Temple's bound for HeH₅⁶⁺ as a piece of the square lattice

Nuclei 1–6, of charges 2, 1, 1, 1, 1, 1, are fixed in the xy plane at (0,1), (1,0), (1,1), (2,1), (3,1) and (4,1), in units of 0.8. An electron in ℝ³, at distances r₁, …, r₆ from them, has H = −½Δ − 2/r₁ − 1/r₂ − … − 1/r₆ in atomic units. We enclose its ground energy E from a trial function's mean ⟨H⟩ and variance σ².

Bounds are rounded outwards (lower ones down, upper ones up), and gaps come from the printed numbers. Each basis's ⟨H⟩ and Eckart's numerator are rounded up, and ρ and Eckart's denominator down.

The point group is Cs, and no two sites are equivalent. The distances, which the sums use unrounded, are
site | to 1 | to 2 | to 3 | to 4 | to 5 | to 6 | others' charge/distance, summed | ⟨H⟩ in its 1s orbital
1 | 0 | 1.13 | 0.8 | 1.6 | 2.4 | 3.2 | 3.49 | −5.32
2 | 1.13 | 0 | 0.8 | 1.13 | 1.79 | 2.53 | 4.86 | −4.26
3 | 0.8 | 0.8 | 0 | 0.8 | 1.6 | 2.4 | 6.04 | −4.65
4 | 1.6 | 1.13 | 0.8 | 0 | 0.8 | 1.6 | 5.26 | −4.46
5 | 2.4 | 1.79 | 1.6 | 0.8 | 0 | 0.8 | 4.52 | −3.98
6 | 3.2 | 2.53 | 2.4 | 1.6 | 0.8 | 0 | 3.31 | −3.27

The ground state has no node, so the group leaves it unchanged, and all trial functions below are invariant too. If ρ is at most the next level of that symmetry, then ⟨(H−E)(H−ρ)⟩ ≥ 0, so E ≥ ⟨H⟩ − σ²/(ρ − ⟨H⟩) once ⟨H⟩ < ρ. Birman–Schwinger with N Sturmian shells on each of the 6 sites and a bounded tail certifies these floors under the first three such levels:
N | lowest | second | third | time
2 | −7.29 | −5.90 | −5.33 | 30 ms
4 | −6.23 | −4.95 | −4.00 | 40 ms
6 | −6.07 | −4.80 | −3.81 | 90 ms
8 | −6.04 | −4.76 | −3.76 | 0.4 s
10 | −6.024 | −4.740 | −3.741 | 2.5 s
So take ρ = −4.74.

As a first trial function u, add up
−e^(−0.5r₁²) + 10e^(−4r₁²);
4e^(−4r₂²);
6e^(−0.5r₃²) + 9e^(−4r₃²);
−2e^(−0.5r₄²) + 4e^(−4r₄²);
e^(−0.5r₅²) + e^(−4r₅²).
With T = −½Δ and V = T − H, normalized u has ⟨T⟩ = 1.91, ⟨V⟩ = 7.75, ‖Tu‖² = 11.24, 2⟨Tu,Vu⟩ = 42.71 and ⟨V²⟩ = 70.15. So ⟨H⟩ is in [−5.84, −5.83] and σ² = ‖Hu‖² − ⟨H⟩² ≈ 11.24 − 42.71 + 70.15 − 34.09, from unrounded integrals, is at most 4.59, which gives E ≥ −5.84 − 4.59/1.09 ≥ −10.1.

Now give each site Gaussians with exponents 0.1×2.5ʲ, j = 0–31 for s, 1–10 for p, 1–6 for d and 2–4 for f, and keep their combinations of that symmetry; the interval integrals take 17 s. Temple uses the Ritz vector, and Lehmann's bound is Temple's maximized over the basis, which grows in j or in angular momentum, whichever gives the smaller σ². The split is the percentage of σ² within 0.06 of a site, from 0.06 to 0.6, and beyond 0.6 (uncertified).
basis | size | ⟨H⟩ | σ² ≤ | split | Temple | Lehmann | its gap/(−E)
s, j≤3 | 24 | −5.859 | 3.72 | 38/53/9 | −9.19 | −8.25 | 40%
s, j≤6 | 42 | −5.988 | 2.24 | 80/18/2 | −7.79 | −6.95 | 16%
s, j≤10 | 66 | −5.991 | 0.597 | 66/28/6 | −6.47 | −6.29 | 5.0%
s, j≤15 | 96 | −5.991 | 0.250 | 19/65/16 | −6.20 | −6.14 | 2.5%
sp, j≤15 | 216 | −6.0117 | 0.0510 | 83/14/3 | −6.052 | −6.041 | 0.49%
sp, j≤20 | 246 | −6.01178 | 0.0132 | 33/55/12 | −6.0222 | −6.0212 | 0.16%
spd, j≤20 | 354 | −6.01210 | 0.00452 | 94/4/2 | −6.0157 | −6.0154 | 0.055%
spd, j≤25 | 384 | −6.012100 | 0.000745 | 61/27/12 | −6.01269 | −6.01264 | 0.0090%
spd, j≤31 | 420 | −6.012100 | 0.000344 | 15/60/25 | −6.01238 | −6.01233 | 0.0038%
spdf, j≤31 | 492 | −6.012104 | 0.000145 | 25/57/18 | −6.01222 | −6.01221 | 0.0018%
In the last row Temple's bound is 0.000145/1.27 ≈ 0.00011 under ⟨H⟩, and beats the Sturmian floor −6.024.

Raising the top exponent from 9.1×10⁶ to 8.9×10⁸ divides σ² by 6.1 and lifts Temple's bound by 0.0030, while the unrounded ⟨H⟩ moves by less than 10⁻⁹. A missing cusp costs variance in proportion to (charge × ψ)² at the site. The best ψ has |ψ| = 1.2 at {1}, |ψ| = 0.54 at {2}, |ψ| = 0.95 at {3}, |ψ| = 0.49 at {4}, |ψ| = 0.16 at {5} and |ψ| = 0.033 at {6}, which, counting every site, predicts shares of 80%, 4%, 12%, 3%, <1% and <1%; within 0.06 of the sites, the row spd, j≤20 has 79%, 4%, 13%, 3%, <1% and <1%. In the row s, j≤6, Lehmann's vector cuts Temple's error, measured from −6.012104, 1.9-fold although only 71% of it is the wanted state; 28% is the last row's second Ritz state, at −4.73.

Leaving out some of the 492 functions moves the two unrounded bounds as follows:
left out | ⟨H⟩ rises by | Lehmann falls by
j>10 | 1.6×10⁻⁵ | 0.16
exponents up to 0.25 | 4.8×10⁻⁶ | 3.1×10⁻⁵
p | 0.00071 | 0.018
d | 0.00017 | 0.0041
f | 4.8×10⁻⁶ | 0.00012
those on {1} | 0.047 | 0.026
those on {2} | 0.0043 | 0.12
those on {3} | 0.010 | 0.45
those on {4} | 0.0024 | 0.0062
those on {5} | 0.00027 | 0.00081
those on {6} | 1.4×10⁻⁵ | 0.00018

With ρ = −5.9 from N = 2, Temple's last gap would be 0.0013 in place of 0.00011. Lehmann's method with two levels under ρ = −3.75 gives E ≥ −6.01217. Its floor for the second level of this symmetry, with the second Ritz value, puts that level in [−4.725220, −4.725137], which is [1.28688, 1.28704] above E. By Eckart's inequality, at most (⟨H⟩ − E)/(ρ − E) ≤ 6.6×10⁻⁵/1.27 ≤ 5.2×10⁻⁵ of the last Ritz vector's squared norm lies outside the true state. Altogether −6.01217 ≤ E ≤ −6.012104.